Error bounds on the C4–C5 spin correlation in 2-fluoropyridine

2-Fluoropyridine, C₅H₄FN, is the planar ring N–C(F)–CH–CH–CH–CH, numbered 1 to 6 in that order, with F7 on C2. The ring atoms lie on a circle in the yz plane, with z pointing from its centre to N1 and numbers increasing from +z towards +y, and outside bonds are radial. It has N1–C2 = 1.31, C2–C3 = 1.40, C3–C4 = 1.40, C4–C5 = 1.40, C5–C6 = 1.40, C6–N1 = 1.33, C2–F7 = 1.33 and C–H = 1.09 Å. Ĥ is the Coulomb Hamiltonian of 8 π electrons (42 more are frozen) in 7 orbitals: π₁² π₂² π₃² π₄² of Hartree–Fock (RHF) in cc-pVDZ, and the 3 virtual π combinations closest to the STO-3G space. Its rounded integrals define a finite-basis problem, not the continuum one. Energies are in mEh, with totals counted from E(RHF) = −345.575 Eh. The Fock levels are π₁ −704 (81% on F7), π₂ −544 (27% on N1), π₃ −395 (36% on C4), π₄ −351 (29% on C5), π₅ 200 (34% on C4), π₆ 215 (34% on C2) and π₇ 436. Percentages are uncertified weights of orbitals on atoms and, below, of vectors in excitations i → a of the RHF determinant (only the largest are listed).

ψ is the lowest of 490 ¹A′ states (in Cs), and A is the C4–C5 spin correlation, the scalar product of the π spins on the two atoms. Operators are projected on these states. Atomic orbitals are the valence STO-3G functions, projected on the active orbitals and Löwdin-orthogonalized. Enclose ⟨A⟩ in ψ from the means E, a and standard deviations σ, Δ of Ĥ, A in trial states φ: the normalized Møller–Plesset wavefunctions through a given order. A sharp floor under the second level may be used. Bounds are rounded outwards. Widths are taken from the printed bounds; other table entries, intermediate steps and diagnostics use unrounded values.

As an exception, ratios quoted in the text come from the printed numbers. Bounds on sin θ and the margin after ± are rounded up, and the worst-case cos θ down.

On the ¹A′ states, verified factorizations give A₋ = −0.75 ≤ A ≤ A₊ = 0.25. The determinant's Δ² = 0.331² is 10% π₄ → π₅, 7.6% π₃ → π₆ and 7.4% π₃ π₄ → π₅ π₆, and its σ² = 235² is 17% π₃ π₄ → π₅ π₆, 12% π₃² → π₅² and 12% π₂ π₃ → π₅ π₇. The second ¹A′ level (45% π₄ → π₅), rounded down, is β = 173. A verified Cholesky factorization of Ĥ − β plus a rank-one term proves that only ψ lies below it (this step needs the whole matrix, and is not timed below).

Write ψ = φ cos θ + χ sin θ, with χ ⊥ φ. Any admixture of levels above β adds to the spread of φ's energy, so (Temple, Eckart) tan θ ≤ σ/(β − E), which for order 1 is 102.4/(173 + 53.7): at worst, sin θ = 0.412 and cos θ = 0.9111. If B ⪰ 0 has mean b in φ, Cauchy–Schwarz gives ⟨B⟩ ≥ ⟨ψ|B|φ⟩²/b ≥ (b cos θ − Δ sin θ)²/b for a positive bracket (Weinhold). Here a = −0.193 and Δ = 0.3588. For B = A + 0.75 the bracket is 0.557×0.9111 − 0.3588×0.412 = 0.360, so ⟨A⟩ ≥ −0.75 + 0.360²/0.557 ≈ −0.52. For B = 0.25 − A the bracket is 0.443×0.9111 − 0.3588×0.412 = 0.256, so ⟨A⟩ ≤ 0.25 − 0.256²/0.443 ≈ 0.11. Without Δ, the bound a ± (A₊ − A₋) sin θ = −0.193 ± 0.412 is 1.3 times as wide.

The same steps for each trial state, with the milliseconds taken to find it, give:
φ | dimension | ms | E | σ | a | Δ | sin θ ≤ | lower | upper
RHF | 1 | <0.1 | 0.0 | 235 | −0.160 | 0.331 | 0.805 | −0.74 | A₊
order 1 | 91 | 0.2 | −53.7 | 102 | −0.193 | 0.359 | 0.412 | −0.52 | 0.11
order 2 | 420 | 0.4 | −64.6 | 57.6 | −0.211 | 0.372 | 0.236 | −0.40 | −0.03
order 3 | 490 | 0.5 | −68.0 | 33.7 | −0.221 | 0.378 | 0.139 | −0.33 | −0.11
order 4 | 490 | 0.5 | −69.1 | 19.3 | −0.227 | 0.382 | 0.0797 | −0.29 | −0.16
order 6 | 490 | 0.8 | −69.5 | 5.88 | −0.232 | 0.385 | 0.0243 | −0.251 | −0.212
order 8 | 490 | 1 | −69.6 | 1.53 | −0.2332 | 0.386 | 0.00631 | −0.2381 | −0.2282

The RHF value, −0.16018, is first excluded by order 6, and order 8 proves that correlation in this space lowers ⟨A⟩ by 0.0680 to 0.0780. ⟨A⟩ is negative, as order 2 is the first to prove. The width at order 8 is 14% of 0.0733, the distance from RHF's −0.1602 to the uncertified true −0.2335.

Diagonalization (uncertified) gives E₀ = −69.56 and ⟨A⟩ = −0.23350, and locates the slack. For some of the trial states, the table compares the bound on sin θ that an exact E₀ would allow with the true value, and then shows what the error χ is made of and how much it changes ⟨A⟩:
φ | E − E₀ | Eckart's √((E − E₀)/(β − E₀)) | true sin θ | χ | unsigned cosine of χ and (A − a)φ | linear term, sin 2θ ⟨χ, Aφ⟩ | ⟨A⟩ − a
order 1 | 16 | 0.26 | 0.16 | 82% doubles | 0.32 | −0.037 | −0.040
order 2 | 5.0 | 0.15 | 0.092 | 75% doubles | 0.32 | −0.022 | −0.022
order 3 | 1.6 | 0.082 | 0.051 | 69% doubles | 0.32 | −0.012 | −0.013
order 4 | 0.49 | 0.045 | 0.028 | 64% doubles | 0.32 | −0.0067 | −0.0068
order 6 | 0.037 | 0.013 | 0.0070 | 52% doubles | 0.33 | −0.0018 | −0.0018

At order 2, the bound on sin θ is 2.6 times the truth: it allows for an error only 243 above E₀, while the root-mean-square excitation is 628.

With order 8's sin θ ≤ 0.00631, the same quantity at some other places is bounded too:
place | range | RHF | a | Δ | lower | upper
N1–C2 | [−0.75, 0.25] | −0.1606 | −0.2382 | 0.384 | −0.2431 | −0.2333
C2–C3 | [−0.75, 0.25] | −0.1463 | −0.2134 | 0.381 | −0.2183 | −0.2085
C3–C4 | [−0.75, 0.25] | −0.174 | −0.2537 | 0.389 | −0.2586 | −0.2487
C5–C6 | [−0.75, 0.25] | −0.1717 | −0.2508 | 0.389 | −0.2557 | −0.2458
C6–N1 | [−0.75, 0.25] | −0.1553 | −0.2295 | 0.385 | −0.2344 | −0.2246
C2–F7 | [−0.75, 0.25] | −0.0279 | −0.0235 | 0.131 | −0.0252 | −0.0218
N1–C3 | [−0.75, 0.25] | −0.0002 | 0.0472 | 0.222 | 0.0443 | 0.0501

This proves the order {C3–C4, C5–C6} < {N1–C2, C4–C5, C6–N1} < C2–C3 < C2–F7 < N1–C3.